Weighted clusters for the spin-1 bilinear-biquadratic model on the J₁–J₂ pyrochlore lattice, J = (1, 0.5), b = −1

Spins 1 sit on the infinite J₁–J₂ pyrochlore lattice. Its 3D cell has four sites (A1 to A4), and A2(0,0,1) is A2 shifted by (0,0,1) cells. Each cell's 36 bonds form two symmetry classes:
class 1, J₁ = 1: A1–A2, A1–A2(0,0,1), A1–A3, A1–A3(1,0,0), A1–A4, A1–A4(0,1,0), A2–A3(1,0,0), A2–A3(0,0,−1), A2–A4(0,1,0), A2–A4(0,0,−1), A3–A4, A3–A4(−1,1,0) (first neighbours, making a connected net)
class 2, J₂ = 0.5: A1–A2(−1,0,0), A1–A2(0,−1,0), A1–A2(1,0,1), A1–A2(0,1,1), A1–A3(0,1,0), A1–A3(0,0,−1), A1–A3(1,−1,0), A1–A3(1,0,1), A1–A4(1,0,0), A1–A4(0,0,−1), A1–A4(−1,1,0), A1–A4(0,1,1), A2–A3, A2–A3(0,1,0), A2–A3(1,0,−1), A2–A3(1,−1,−1), A2–A4, A2–A4(1,0,0), A2–A4(0,1,−1), A2–A4(−1,1,−1), A3–A4(−1,0,0), A3–A4(0,1,0), A3–A4(−1,0,−1), A3–A4(0,1,1) (second neighbours, making a connected net)
H = Σ J [Sᵢ·Sⱼ + b (Sᵢ·Sⱼ)²] counts each bond once, with b = −1 and ħ = 1. Bound the ground-state energy per site, e.

Bounds are rounded outwards (lower ones down, upper ones up), and a tiny safety margin can shift even round values. Gaps and percentages come from the printed numbers.

Let c₁, c₂ be the means of ⟨S·S⟩ over each class and q₁, q₂ those of ⟨(S·S)²⟩ over each class. Then e = 3c₁ + 3c₂ − 3q₁ − 3q₂. One bond has S·S = −2, −1, 1 at total spin 0, 1, 2, with levels −6, −2, 0 in class 1; −3, −1, 0 in class 2. Term by term, e ≥ −3 × 6 − 6 × 3 = −36.0000.

Any state bounds e from above. These repeat a unit along the given cell vectors, perhaps with commuting or disjoint gates on top, so that interval arithmetic can evaluate them on the infinite lattice.
optimized unit | repeated by | e ≤
four unentangled spins | (1,0,0) (0,1,0) (0,0,1) | −12 + 10⁻⁶
two 10-site clusters | (1,0,0) (1,−2,1) (0,1,2) | −12.6199
two 10-site clusters joined by six 3-site gates | (1,0,2) (1,−1,−1) (0,2,1) | −12.8461

For Anderson's cluster bound, spread one cell's total couplings, 12 for c₁, 12 for c₂, −12 for q₁ and −12 for q₂, over the matching terms in a cluster, to make an operator W. Averaged over its symmetry copies, ⟨W⟩ = 4e in the ground state, so e ≥ λ/4 for its lowest eigenvalue λ. The weights can be tuned, and other terms added with weights that cancel over equivalent places, since neither changes that average. These are six of 50 clusters tried with tuned weights, each the best trade-off of bound and simplicity in its size range, except IV, picked as a weaker contrast:
I, a triangle with one of its 33 neighbours: A1, A2, A4, A1(0,−1,−1)
II, a triangle with two of its 33 neighbours: A1, A2, A4, A3, A3(1,0,0)
III, a class-1 tetrahedron with three of its 36 neighbours: A1, A2, A3(1,0,0), A4(0,1,0), A2(0,0,1), A2(1,0,1), A2(0,1,1)
IV, A1 with six of its 18 neighbours: A1, A2, A3, A4, A2(0,0,1), A3(1,0,0), A4(0,1,0)
V, a triangle with five of its 33 neighbours: A1, A2, A4, A1(0,−1,−1), A3, A3(1,0,0), A2(−1,0,0), A4(1,0,0)
VI, a class-1 tetrahedron with six of its 36 neighbours: A1, A2, A3(1,0,0), A4(0,1,0), A3, A4, A1(1,0,0), A1(0,1,0), A3(0,1,0), A4(1,0,0)

The table has certified lower bounds on e, with the number of free weights in brackets. The gap is from a row's best bound to the best trial state's energy, relative to 4.8461, that state's depth below the infinite-temperature energy −8.
cluster | sites | bonds by class | equal weights | tuned weights | added pair terms | added four-site terms | gap | seconds
I | 4 | 2+3 | −22.2784 | −20.0001 (2) | none free | none free | 148% | <0.1
II | 5 | 6+3 | −18.3299 | −17.5798 (6) | none free | −17.5748 (7) | 98% | 0.1
III | 7 | 9+6 | −18.4212 | −16.3190 (4) | none free | none free | 72% | 0.3
IV | 7 | 12+6 | −16.7290 | −16.6699 (2) | none free | none free | 79% | 0.2
V | 8 | 8+9 | −17.0761 | −16.1061 (14) | −16.1022 (18) | −16.1021 (25) | 67% | 3
VI | 10 | 15+12 | −16.2082 | −14.9353 (8) | none free | not run | 43% | 25
On VI, tuned weights close 38% of the gap from −16.2082 and added pair terms none.

Number the sites of VI from 1 to 10. Each row's terms share its weight evenly.
for | terms | equal weight | mean in a ground state of that W | tuned weight
c₁ | 1–2, 2–3, 2–4 | 2.4 | −0.065 | 12.6
c₁ | 1–3, 1–4, 3–4 | 2.4 | −0.270 | −2.9
c₁ | 1–5, 1–6, 3–7, 3–10, 4–8, 4–9 | 4.8 | −0.225 | −0.3
c₁ | 5–6, 7–10, 8–9 | 2.4 | −0.980 | 2.6
c₂ | 1–9, 1–10, 3–6, 3–8, 4–5, 4–7 | 6 | −0.787 | 9.2
c₂ | 2–5, 2–6, 2–7, 2–8, 2–9, 2–10 | 6 | −0.301 | 2.8
q₁ | 1–2, 2–3, 2–4 | −2.4 | 1.960 | −1.7
q₁ | 1–3, 1–4, 3–4 | −2.4 | 2.009 | −7
q₁ | 1–5, 1–6, 3–7, 3–10, 4–8, 4–9 | −4.8 | 2.025 | −5.6
q₁ | 5–6, 7–10, 8–9 | −2.4 | 2.788 | 2.3
q₂ | 1–9, 1–10, 3–6, 3–8, 4–5, 4–7 | −6 | 2.534 | 4.9
q₂ | 2–5, 2–6, 2–7, 2–8, 2–9, 2–10 | −6 | 2.156 | −16.9
Equal weights let c₁ be −0.980 on 5–6 but −0.065 on the equivalent 1–2. Tuning gives these two terms the weights 0.87 and 4.2, and both means become −0.329 in a mixture of the tuned W's lowest states. For total Sᶻ = 0, 1, 2, 3, 4, W's lowest levels are −59.7433, −59.7433, −59.7433, −59.5422, −59.5422, and no other sector goes below the least of them. With these rounded weights, interval Cholesky factorization proves W ≥ −59.7433, so e ≥ −14.9359. The table's −14.9353 comes from a separate certificate, with the weights tuned to seven decimals.

The best lower bound is the table's entry for VI with tuned weights, whose certificate isn't printed. So −14.9353 ≤ e ≤ −12.8461, which is 0.8461 to 2.9353 below the unentangled state's −12.
uncertified mean | optimum of cluster VI | best trial state | difference × coefficient in e
c₁ | −0.3286 | −0.2161 | 0.3375
c₂ | −0.2925 | −0.0127 | 0.8394
q₁ | 2.2262 | 2.1481 | 0.2343
q₂ | 2.1311 | 1.9051 | 0.6780
The last column adds up to 2.0892, which is cluster VI's gap.

Retuning cluster V, without added terms, at other values of b gives these bounds, beside its uncertified means:
b | e ≥ | c₁ | c₂ | q₁ | q₂
−1.75 | −26.4555 | −0.37 | −0.37 | 2.31 | 2.31
−1.5 | −22.9976 | −0.38 | −0.38 | 2.30 | 2.30
−1.25 | −19.5460 | −0.38 | −0.39 | 2.30 | 2.30
−0.75 | −12.6898 | −0.40 | −0.43 | 2.27 | 2.26
−0.5 | −9.3219 | −0.43 | −0.46 | 2.24 | 2.20
0 | −3.1846 | −0.41 | −0.66 | 1.53 | 1.62
Used as a trial state at another b, the original ground state has energy e + (3q₁ + 3q₂)(b + 1), which can't be below that row's bound. Since e ≤ −12.8461, b = 0 gives 3q₁ + 3q₂ ≥ (−3.1846 + 12.8461)/1 ≥ 9.661 and b = −1.75 gives 3q₁ + 3q₂ ≤ (−26.4555 + 12.8461)/(−0.75) ≤ 18.146.